20 + 2 + 2 unequal charges on the sphere S² with the Riesz repulsion 1/r²

24 classical particles lie on the unit sphere in ℝ³: 20 of kind A with charge q = 1, 2 of kind B with charge q = 2 and 2 of kind C with charge q = 3. A pair at chord distance r has the energy qq′ times 1/r². Enclose the lowest total energy E₀.

Bounds are rounded outwards (lower ones down, upper ones up). Unless stated otherwise, gaps come from the printed bounds, and shares of the gap are rounded so that they add up.

With t = x·y = 1 − r²/2, two unit charges have f(t) = 1/(2 − 2t). The zonal polynomials of S² are P₁ = t, P₂ = (3t² − 1)/2, P₃ = (5t³ − 3t)/2, P₄ = (35t⁴ − 30t² + 3)/8, … By the addition theorem, Σ_ij z_i z_j P_k(t_ij) ≥ 0 for any weights z.

First take z = q. Then any h = Σ c_k P_k ≤ f with c₁, c₂, … ≥ 0 gives E₀ ≥ [900c₀ − 46h(1)]/2, as Σq = 30 and Σq² = 46. That is the Delsarte–Yudin problem for M = 450/23 ≈ 19.565 equal particles. If their low multipoles vanished, a particle's partners would have Σ t^j = M⟨t^j⟩ − 1, with the uniform average ⟨t^j⟩, that is −1, 5.5217, −1, 2.913, −1, 1.795, … The best h of degree m touches f at the nodes t of their Gauss or Radau rule, with weights w, and proves 23 Σ w f. The table uses the unrounded t and w.
m | t (w) | f(t) | lower bound
1 | −0.054 (18.57) | 0.4744 | 202
2 | −1 (4.6), 0.257 (13.97) | 0.2500, 0.6733 | 242.7
3 | −0.607 (9.11), 0.479 (9.46) | 0.3111, 0.9589 | 273.7
4 | −1 (1.99), −0.349 (9.23), 0.572 (7.35) | 0.2500, 0.3705, 1.169 | 287.8
5 | −0.802 (4.78), −0.112 (7.88), 0.630 (5.9) | 0.2775, 0.4495, 1.353 | 295.6
6 | −1 (0.95), −0.661 (5.25), −0.011 (6.96), 0.648 (5.41) | 0.2500, 0.3010, 0.4943, 1.421 | 297.6

A single h touches f at the same t for all pairs, whatever their charges. Instead give pairs of the kinds a and b their own h_ab = c_ab + Σ G_k[a, b] P_k ≤ f. If the matrices G_k are positive semidefinite, each multipole term T_k = ½ Σ_ij q_i q_j G_k[a_i, a_j] P_k(t_ij) is nonnegative, and E is a constant plus Σ_pairs qq′(f − h_ab) + Σ T_k. A certificate of degree 3, checked in interval arithmetic, is
h_AA = 0.7475 + 0.992 P₁ + 0.682 P₂ + 0.369 P₃
h_AB = 0.7378 + 0.918 P₁ + 0.595 P₂ + 0.282 P₃
h_AC = 0.7251 + 0.858 P₁ + 0.526 P₂ + 0.224 P₃
h_BB = 0.724 + 0.852 P₁ + 0.522 P₂ + 0.218 P₃
h_BC = 0.7083 + 0.795 P₁ + 0.46 P₂ + 0.172 P₃
h_CC = 0.6919 + 0.743 P₁ + 0.407 P₂ + 0.137 P₃
The G_k pass an exact positivity test, with determinants 1.2×10⁻⁶, 1.8×10⁻⁶, 6.9×10⁻⁷. The constant is qq′c_ab for each pair, less ½q² Σ_k G_k[a, a] for each particle:
E₀ ≥ 190 × 0.7475 + 80 × 0.7378 + 120 × 0.7251 + 4 × 0.724 + 24 × 0.7083 + 9 × 0.6919 − 10 × 2.043 − 4 × 1.592 − 9 × 1.287 = 275.8023.

Semidefinite programs give the best certificates. The middle columns are the dual optimum's nearest shell with at least 0.05 partners, as t (partners), and are uncertified.
degree | A around A | A around B | A around C | B around B | B around C | C around C | lower bound | seconds
1 | −0.018 (19) | −0.053 (20) | −0.087 (20) | −0.088 (1) | −0.124 (2) | −0.161 (1) | 202 | 0.1
2 | 0.306 (13.79) | 0.258 (15.9) | 0.21 (16.53) | −1 (0.99) | 0.156 (1.73) | −1 (1) | 243.5 | 0.1
3 | 0.537 (9.66) | 0.477 (9.68) | 0.417 (10.7) | 0.412 (1) | 0.345 (0.94) | 0.273 (0.46) | 275.89 | 0.1
5 | 0.708 (5.72) | 0.63 (5.43) | 0.545 (7.63) | 0.538 (1) | 0.438 (0.85) | −0.834 (0.98) | 301.52 | 0.3
8 | 0.749 (4.04) | 0.668 (6.48) | 0.61 (6.78) | −0.044 (0.27) | −0.108 (1.92) | −0.724 (0.53) | 307.576 | 0.6
13 | 0.75 (4) | 0.671 (6.35) | 0.61 (6.76) | 0.044 (0.6) | −0.088 (1.49) | −0.709 (0.73) | 307.684 | 0.8
22 | 0.75 (3.99) | 0.672 (6.34) | 0.611 (6.75) | 0.044 (1) | −0.099 (1.35) | −0.249 (0.06) | 307.695 | 1.8

The best of 800 numerical descents (point group C1) has its nearest pairs in these ranges (up to four in a row).
pairs | t (partners) | energy of all such pairs
A around A | 0.79 to 0.63 (3.9), 0.57 to 0.56 (0.2), 0.49 to 0.42 (0.5), 0.34 to 0.03 (4.5) | 151.09707
A around B | 0.72 to 0.62 (6), 0.23 to 0.02 (6), −0.16 to −0.19 (1), −0.33 to −0.34 (1.5) | 59.39031
A around C | 0.62 to 0.58 (6.5), 0.08 to −0.03 (5), −0.09 (0.5), −0.26 (0.5) | 79.95122
B around B | −0.62 (1) | 1.23354
B around C | 0.49 (0.5), −0.14 (1), −0.65 (0.5) | 12.99050
C around C | −0.18 (1) | 3.80843
So 307.695 ≤ E₀ ≤ 308.472. Relative to the upper bound, the gap is 3.5% with a single h of degree 6, and with matrices 35% at degree 1, 21% at 2, 11% at 3, 2.3% at 5, 0.29% at 8, 0.26% at 13 and 0.25% at 22.

From unrounded values, the last gap comes from f − h on AA pairs (40%), T₈ (11%), f − h on AB pairs (8%), f − h on BC pairs (6%) and other terms, each no larger (35% in all). In the degree-22 certificate, the top eigenvectors of G₁, G₂, …, times the charges, weight a C 2.35, 2.01, 1.63, 1.18, 0.67, 0.08, −0.67, −1.87 times as much as an A, against the charge ratio 3.